Lowest level of a polyomino of 17 squares with free and repulsive walls

· · A B C D ·
· E F G H I J
K L M N · · ·
· O P Q · · ·

In the union of these 17 unit squares, a particle has the energy ∫|∇ψ|² + ∮αψ², so that ∂ψ/∂n + αψ = 0 on the boundary. Here α = 2 along the bottom of OPQ and the right of D; and α = 0 (free, or Neumann) on every other wall. Bound the lowest eigenvalue λ, in the continuum. How does λ respond to a change of one wall?

Bounds are rounded outwards (lower ones down, upper ones up). Gaps come from the printed bounds.

A constant ψ gives λ ≤ (2×4)/17 = 8/17. Along a straight run of squares, the energy per unit probability is at least the lowest level of an interval with the same length and end coefficients.

direction | runs | length | α at the ends | level ≥
along x | ABCD | 4 | 0, 2 | 0.1221
along x | EFGHIJ | 6 | 0, 0 | 0
along x | KLMN | 4 | 0, 0 | 0
along x | OPQ | 3 | 0, 0 | 0
along y | AFMP, BGNQ | 4 | 0, 2 | 0.1221
along y | CH, DI | 2 | 0, 0 | 0
along y | ELO | 3 | 0, 2 | 0.2023
along y | J, K | 1 | 0, 0 | 0

No square's two runs are cheaper than H's, so slicing gives only λ ≥ 0.

From above, try a piecewise bilinear ψ with these corner values:

 ·  · 20 19 18 14  4  ·
 · 18 19 19 17 14  9 12
15 16 16 16 16 15 13 12
16 13 11 11 11  ·  ·  ·
 ·  4  4  4  4  ·  ·  ·

Summed over A to Q, ∫|∇ψ|² = (4 + 16 + 76 + 400 + 40 + 54 + 34 + 28 + 120 + 46 + 28 + 106 + 150 + 150 + 394 + 294 + 294)/6 = 1117/3 and ∫ψ² = (13342 + 11998 + 8968 + 3976 + 10732 + 11052 + 10420 + 8662 + 5910 + 4780 + 8110 + 7108 + 6636 + 6636 + 2500 + 2172 + 2172)/36 = 62587/18. The integral of ψ² is 277/3 where α = 2. So λ ≤ 10026/62587 ≤ 0.1602.

Hersch's method gives each shared edge its own number p, and adds p∫ψ² over that edge to the energy on one side and −p∫ψ² on the other, which changes nothing in total. Each square then separates into intervals with these Robin coefficients at their ends (α at walls), and λ is at least the lowest square's level. The table gives each interval's two coefficients and its ground state, with rounded constants and coordinates measured within the square, and adds up the exact levels, each rounded down.

square | x ends: ground state | y ends: ground state | level ≥
A | (0, 0.022): cos(0.148x) | (0.124, 0): cos(0.345(1−y)) | 0.0218 + 0.1190 = 0.1408
B | (−0.022, 0.095): cos(0.263x + 0.083) | (0.074, 0): cos(0.269(1−y)) | 0.0692 + 0.0722 = 0.1414
C | (−0.095, 0.283): cos(0.389x + 0.24) | (−0.01, 0): cosh(0.100(1−y)) | 0.1515 − 0.0101 = 0.1414
D | (−0.283, 2): sin(0.848(1−x) + 0.40) | (−0.487, 0): cosh(0.760(1−y)) | 0.7185 − 0.5773 = 0.1412
E | (0, −0.034): cosh(0.185x) | (0.186, 0): cos(0.418(1−y)) | −0.0344 + 0.1750 = 0.1406
F | (0.034, 0.013): cos(0.216x − 0.16) | (0.254, −0.124): cos(0.307y − 0.69) | 0.0467 + 0.0943 = 0.1410
G | (−0.013, −0.013): cosh(0.161x − 0.081) | (0.273, −0.074): cos(0.409y − 0.59) | −0.0261 + 0.1675 = 0.1414
H | (0.013, 0.122): cos(0.361x − 0.036) | (0, 0.01): cos(0.0998y) | 0.1306 + 0.0099 = 0.1405
I | (−0.122, −0.148): cosh(0.526x − 0.24) | (0, 0.487): cos(0.646y) | −0.2764 + 0.4172 = 0.1408
J | (0.148, 0): cos(0.375(1−x)) | (0, 0): 1 | 0.1409
K | (0, 0.148): cos(0.375x) | (0, 0): 1 | 0.1409
L | (−0.148, 0.021): cosh(0.369(1−x) + 0.057) | (0.619, −0.186): cos(0.526y − 0.87) | −0.1359 + 0.2771 = 0.1412
M | (−0.021, 0.001): cosh(0.142(1−x) + 0.0070) | (0.58, −0.254): cos(0.401y − 0.97) | −0.0202 + 0.1609 = 0.1407
N | (−0.001, 0): cosh(0.0316(1−x)) | (0.592, −0.273): sin(0.377y + 0.57) | −0.0011 + 0.1421 = 0.1410
O | (0, 0.045): cos(0.211x) | (2, −0.619): sin(0.313y + 0.16) | 0.0443 + 0.0977 = 0.1420
P | (−0.045, 0.011): cosh(0.187(1−x) + 0.059) | (2, −0.58): sin(0.419y + 0.21) | −0.0349 + 0.1757 = 0.1408
Q | (−0.011, 0): cosh(0.105(1−x)) | (2, −0.592): sin(0.390y + 0.19) | −0.0111 + 0.1519 = 0.1408

Hence λ ≥ 0.1405, set by H. Subdividing tightens this. Each row below uses the optimal p on its grid for the lower bound, and Rayleigh–Ritz with piecewise biquadratic functions for the upper one. Graded parts grow as 1:3:5:… from both ends.

parts per side | numbers p | functions | lower | upper | gap/upper | time
1 | 23 | 91 | 0.1410 | 0.1517 | 7.1% | 7 ms
2 equal | 114 | 317 | 0.1461 | 0.1506 | 3.0% | 10 ms
4 graded | 500 | 1177 | 0.1486 | 0.1499 | 0.87% | 40 ms
8 graded | 2088 | 4529 | 0.14944 | 0.14978 | 0.23% | 0.1 s
16 graded | 8528 | 17761 | 0.149674 | 0.149759 | 0.057% | 1.0 s

With a single wall changed, the same two methods give these enclosures of λ, for seven of the 14 walls.

wall | α | lower | upper
right of D | 2 → 0 | 0.06763 | 0.06767
bottom of OPQ | 2 → 0 | 0.03205 | 0.03210
left of K | 0 → ∞ | 0.1832 | 0.1835
right of NQ | 0 → ∞ | 0.2454 | 0.2500
top of K | 0 → ∞ | 0.1999 | 0.2020
top of E | 0 → ∞ | 0.2503 | 0.2544
left of A | 0 → ∞ | 0.2728 | 0.2762